Spin-3/2 Ising model on the maple-leaf lattice, with J₁, J₁′, J₁″, J₂, h and D

The infinite maple-leaf lattice consists of the integer points (x, y) with x + 3y not divisible by 7, with metric R² = x² + xy + y². Each site has a doubled spin S = ±1 or ±3, and H = Σ J SᵢSⱼ + Σ D Sᵢ² − Σ h Sᵢ, counting each pair once, with couplings labelled by symmetry class.

class | R² | example | pairs per site
1 | 1 | (1,0) to (2,0) | 1
1′ | 1 | (1,0) to (0,1) | 1
1″ | 1 | (0,1) to (1,1) | 1/2
2 | 3 | (−1,0) to (0,1) | 1

Bound the ground-state energy per site, E₀, for (J₁, J₁′, J₁″, J₂, h, D) = (2, −2, −2, 1, 2, 3), (10, 2, −7, −7, 11, 2), (8, 3, 2, −1, 25, 6) and (5, 4, −2, 1, 6, 4).

With spatial averages M = ⟨S⟩, Q = ⟨S²⟩ and C = ⟨SᵢSⱼ⟩, the energy per site is E = J₁C₁ + J₁′C₁′ + (1/2)J₁″C₁″ + J₂C₂ − hM + DQ. An inequality that holds in every state of a small cluster can be averaged over all the cluster's symmetry images. That makes it a linear constraint on these moments in any configuration, periodic or not. Below, a, b, c, … are the values on a cluster's sites, in order, and brackets give the classes of their pairs. Each step adds a constraint that the last optimum violates, and minimizes E again. The steps were picked from a wider search, with the final certificate known.

For (2, −2, −2, 1, 2, 3), E = −2M + 3Q + 2C₁ − 2C₁′ − C₁″ + C₂. Term by term, E ≥ −57 at the moments (M, Q, C₁, C₁′, C₁″, C₂) = (3, 1, −9, 9, 9, −9).
On the site a (1,0), ⟨(a−2)²⟩ = 4 − 4M + Q ≥ 1, as the sum is odd, so L₁ = 3 − 4M + Q ≥ 0. It was −8 at the last optimum; now linear programming gives E ≥ −53 at (1, 1, −9, 9, 9, −9).
On (1,0), (0,1) [in class 1′], (b−a+1)² ≥ 1 gives L₂ = Q − C₁′ ≥ 0. It was −8; now E ≥ −37 at (1, 1, −9, 1, 9, −9).
On (−1,0), (0,1) [in class 2], (a+b−1)² ≥ 1 gives L₃ = −2M + Q + C₂ ≥ 0. It was −10; now E ≥ −27 at (3, 9, −9, 9, 9, −3).
On the equilateral triangle a (1,0), b (0,1), c (1,1) [ac in class 1; ab in 1′; bc in 1″], (a−b+c)² ≥ 1 gives L₄ = −1 + 3Q + 2C₁ − 2C₁′ − 2C₁″ ≥ 0. It was −28; now E ≥ −13 at (3, 9, −9, 9, −5, −3).
On (1,0), (2,0), (1,1) [all pairs in class 1], (a+b+c)² ≥ 1 gives L₅ = −1 + 3Q + 6C₁ ≥ 0. It was −28; now E ≥ −25/3 at (3, 9, −13/3, 9, −1/3, −3).
On (1,0), (−1,1), (0,1) [ac, bc in 1′; ab in 2], (a+b−c)² ≥ 1 gives L₆ = −1 + 3Q − 4C₁′ + 2C₂ ≥ 0. It was −16; now E ≥ −13/3 at (3, 9, −13/3, 5, 11/3, −3).
On the sites of L₅, (a+b+c−2)² ≥ 1 gives L₇ = 1 − 4M + Q + 2C₁ ≥ 0. It was −32/3; now E ≥ −5/3 at (1/3, 9, −13/3, 7/3, 19/3, −25/3).
On (1,−1), (−1,0), (0,1) [all pairs in class 2], (a+b+c−2)² ≥ 1 gives L₈ = 1 − 4M + Q + 2C₂ ≥ 0. It was −8; now E ≥ 1/3 at (1/3, 1, −1/3, 1/3, 1/3, −1/3).
The certificate is E − 1/3 = (1/2)L₄ + (1/12)L₅ + (1/4)L₆ + (1/4)L₇ + (1/4)L₈, in which no term is negative. From above, a search of periodic cells suggests S = −1 where 2x − y ≡ 1, 6, 9, 12 mod 14; otherwise S = +1 (12-site cell). Per cell SᵢSⱼ sums to −4 over 12, 4 over 12, 2 over 6 and −4 over 12 pairs, which matches the optimum, so E₀ = 1/3.
Relative to the ordering energy (a uniformly random configuration’s energy minus this one’s), 15 − 1/3 = 44/3, the gap went 391%, 364%, 255%, 186%, 91%, 59%, 32%, 14%, 0, and dropping one constraint reopens it to 59% (L₄), 23% (L₅), 32% (L₆), 18% (L₇) or 14% (L₈). The simpler choice of S = −1 where 2x − y ≡ 2, 5 mod 7; otherwise S = +1 (6-site cell) has moments (1/3, 1, −1/3, −1/3, 1, −1/3), so the certificate's nonzero term is L₆ = 8/3, and it lies (1/4)·(8/3) = 2/3 above the lower bound.

For (10, 2, −7, −7, 11, 2), E = −11M + 2Q + 10C₁ + 2C₁′ − (7/2)C₁″ − 7C₂. With L₁ to L₈, E ≥ −283/2 at (1/3, 9, −13/3, −9, 9, 9).
On the sites of L₅, ab + ac + bc ≥ −9 in all 4³ states, so L₉ = 3 + C₁ ≥ 0. It was −4/3; now E ≥ −271/2 at (1, 9, −3, −9, 9, 9).
On the sites of L₂, (a+b−1)² ≥ 1 gives L₁₀ = −2M + Q + C₁′ ≥ 0. It was −2; now E ≥ −263/2 at (1, 9, −3, −7, 9, 9).
On the sites of L₂, −3a − 3b + ab ≥ −9 in all 4² states, so L₁₁ = 9 − 6M + C₁′ ≥ 0. It was −4; now E ≥ −128 at (1/2, 7, −3, −6, 9, 9).
On the sites of L₃, (a−b+1)² ≥ 1 gives L₁₂ = Q − C₂ ≥ 0. It was −2; now E ≥ −249/2 at (0, 9, −3, −9, 9, 9).
On the sites of L₄, 3b² + 3c² + 2ab − 2ac − 6bc ≥ 0 in all 4³ states, so L₁₃ = 3Q − C₁ + C₁′ − 3C₁″ ≥ 0. It was −6; now E ≥ −247/2 at (1, 9, −3, −3, 9, 9).
The certificate is E + 247/2 = (61/6)L₉ + (11/6)L₁₁ + (3/2)L₁₂ + (1/6)L₁₃ + 3(9 − C₁″) + (11/2)(9 − C₂). Take S = −3 where x − 4y ≡ 1, 3, 4, 6, 12, 16 mod 21; otherwise S = +3 (18-site cell). Per cell SᵢSⱼ sums to −54 over 18, −54 over 18, 81 over 9 and 162 over 18 pairs, which matches the optimum, so E₀ = −247/2.
Relative to the ordering energy, 10 + 247/2 = 267/2, the gap went 13%, 9.0%, 6.0%, 3.4%, 0.75%, 0, and dropping one constraint reopens it to 8.2% (L₉), 2.5% (L₁₁) or 0.75% (L₁₃). Dropping just L₁₂ costs nothing. For general couplings the multipliers are (6J₁ + 6J₁′ − h)/6 on L₉, h/6 on L₁₁, (h + 2D − 6J₁′)/2 on L₁₂, (6J₁′ − h)/6 on L₁₃, (h − 6J₁′ − J₁″)/2 on (9 − C₁″) and (6J₁′ − 2J₂ − h − 2D)/2 on (9 − C₂). Varying h alone, the proof holds for 8 ≤ h ≤ 12.

For (8, 3, 2, −1, 25, 6), E = −25M + 6Q + 8C₁ + 3C₁′ + C₁″ − C₂. With L₁ to L₁₃, E ≥ −57/2 at (1/2, 7, −3, −6, −9, 7).
On the sites of L₄, (a+b+c−2)² ≥ 1 gives L₁₄ = 3 − 12M + 3Q + 2C₁ + 2C₁′ + 2C₁″ ≥ 0. It was −18; now E ≥ −39/2 at (1/2, 7, −3, −6, 0, 7).
On a cluster of 4 sites, optimized weights (not listed), checked on all 4⁴ states, give L₁₅ = 27 − 54M + 18Q + 10C₁ + 18C₁′ + 9C₁″ ≥ 0. It was −12; now E ≥ −55/3 at (2/3, 23/3, −3, −5, −1, 23/3).
The certificate is E + 55/3 = (49/16)L₇ + (7/9)L₉ + (9/8)L₁₁ + L₁₂ + (1/16)L₁₄ + (7/72)L₁₅. Take S = +1 where x − 4y ≡ 1, 4, 16 mod 21; S = −3 for 3, 6, 9, 12, 15, 18; otherwise S = +3 (18-site cell). Per cell SᵢSⱼ sums to −54 over 18, −90 over 18, −9 over 9 and 138 over 18 pairs, which matches the optimum, so E₀ = −55/3.
Relative to the ordering energy, 30 + 55/3 = 145/3, the gap went 21%, 2.4%, 0, and dropping one constraint reopens it to 34% (L₇), 1.8% (L₉), 16% (L₁₁), 4.7% (L₁₂), 0.69% (L₁₄) or 2.4% (L₁₅). As M = 2/3 − (1/16)L₇ + (1/9)L₉ − (1/8)L₁₁ − (1/16)L₁₄ + (1/72)L₁₅, any configuration within ε of E₀ has 2/3 − ε ≤ M ≤ 2/3 + (1/7)ε.

For (5, 4, −2, 1, 6, 4), E = −6M + 4Q + 5C₁ + 4C₁′ − C₁″ + C₂. With L₁ to L₁₅, E ≥ −85/3 at (−4/3, 19/3, −3, −9, 13/3, −19/3).
On a cluster of 6 sites, optimized weights (not listed), checked on all 4⁶ states, give L₁₆ = 18 − 42M + 15Q + 25C₁′ + 8C₂ ≥ 0. It was −320/3; now E ≥ −313/21 at (−92/63, 19/3, −3, −9, 13/3, 19/3).
On a (1,−1), b (1,0), c (0,1), d (1,1) [bd in 1; ab, bc in 1′; cd in 1″; ac in 2; ad in a further class 3, with R² = 4], ⟨(a+2b+2c−d−1)²⟩ = 1 − 8M + 10Q − 4C₁ + 12C₁′ − 4C₁″ + 4C₂ − 2C₃ ≥ 1, so −4M + 5Q − 2C₁ + 6C₁′ − 2C₁″ + 2C₂ − C₃ ≥ 0. On the rhombus a (1,0), b (0,1), c (1,1), d (0,2) [ac, bd in 1; ab, cd in 1′; bc in 1″; ad in a further class 2″, with R² = 3], ⟨(3c+2d−a−2b−1)²⟩ = 1 − 4M + 18Q − 14C₁ + 16C₁′ − 12C₁″ − 4C₂″ ≥ 1, so −2M + 9Q − 7C₁ + 8C₁′ − 6C₁″ − 2C₂″ ≥ 0. On a (1,0), b (2,0), c (1,1), d (0,2) [ab, ac, bc in 1; cd in 1′; ad in 2″; bd in 3], ⟨(2a+2b+3c+d−3)²⟩ = 9 − 48M + 18Q + 32C₁ + 6C₁′ + 4C₂″ + 4C₃ ≥ 1, so 4 − 24M + 9Q + 16C₁ + 3C₁′ + 2C₂″ + 2C₃ ≥ 0. Adding these three with weights 2, 1 and 1 cancels C₂″ and C₃ and leaves L₁₇ = 4 − 34M + 28Q + 5C₁ + 23C₁′ − 10C₁″ + 4C₂ ≥ 0. It was −568/63; now E ≥ −187/13 at (−28/13, 19/3, −3, −9, 13/3, 35/13).
On a (1,−1), b (1,0), c (0,1), d (1,1) [bd in 1; ab, bc in 1′; cd in 1″; ac in 2; ad in 3], ⟨(a+2b+2c−d−1)²⟩ = 1 − 8M + 10Q − 4C₁ + 12C₁′ − 4C₁″ + 4C₂ − 2C₃ ≥ 1, so −4M + 5Q − 2C₁ + 6C₁′ − 2C₁″ + 2C₂ − C₃ ≥ 0. On the centred triangle a (1,−1), b (1,0), c (2,0), d (0,1) [bc in 1; ab, bd in 1′; ad in 2; cd in a further class 2′, with R² = 3; ac in 2″], ⟨(a+3b+c+2d−2)²⟩ = 4 − 28M + 15Q + 6C₁ + 18C₁′ + 4C₂ + 4C₂′ + 2C₂″ ≥ 1, so 3 − 28M + 15Q + 6C₁ + 18C₁′ + 4C₂ + 4C₂′ + 2C₂″ ≥ 0. On a (2,0), b (0,1), c (1,1), d (0,2) [ac, bd in 1; cd in 1′; bc in 1″; ab in 2′; ad in 3], ⟨(a−2b+3c+d)²⟩ = 15Q + 2C₁ + 6C₁′ − 12C₁″ − 4C₂′ + 2C₃ ≥ 1, so −1 + 15Q + 2C₁ + 6C₁′ − 12C₁″ − 4C₂′ + 2C₃ ≥ 0. On the rhombus a (1,0), b (0,1), c (1,1), d (0,2) [ac, bd in 1; ab, cd in 1′; bc in 1″; ad in 2″], ⟨(3c+2d−a−2b−1)²⟩ = 1 − 4M + 18Q − 14C₁ + 16C₁′ − 12C₁″ − 4C₂″ ≥ 1, so −2M + 9Q − 7C₁ + 8C₁′ − 6C₁″ − 2C₂″ ≥ 0. Adding these four with weights 2, 1, 1 and 1 cancels C₂′, C₂″ and C₃ and leaves L₁₈ = 2 − 38M + 49Q − 3C₁ + 44C₁′ − 22C₁″ + 8C₂ ≥ 0. It was −866/13; now E ≥ −559/41 at (1/3, 19/3, −3, −673/123, 197/41, 581/123).
The certificate is E + 559/41 = (37/328)L₅ + (69/328)L₇ + 4L₉ + (13/164)L₁₆ + (1/164)L₁₇ + (7/164)L₁₈. Take S = −3 where 2x − y ≡ 2, 5 mod 7; S = +3 for 1, 6; otherwise S = +1 (6-site cell). Per cell SᵢSⱼ sums to −18 over 6, −18 over 6, 19 over 3 and −18 over 6 pairs, and the moments are (1/3, 19/3, −3, −3, 19/3, −3), so −559/41 ≤ E₀ ≤ −13. The gap, (1/164)·(32/3) + (7/164)·(40/3) = 26/41, comes from L₁₇ = 32/3 and L₁₈ = 40/3. The search did not close it.
Relative to the ordering energy, 20 + 13 = 33, the gap went 46%, 5.8%, 4.2%, 1.9%, and dropping one constraint widens it to 7.2% (L₅), 2.3% (L₇), 18% (L₉), 23% (L₁₆) or 4.2% (L₁₈). Dropping another loses only 0.0067% (L₁₇) of that energy.

The searches whose results were kept took 0.8 s.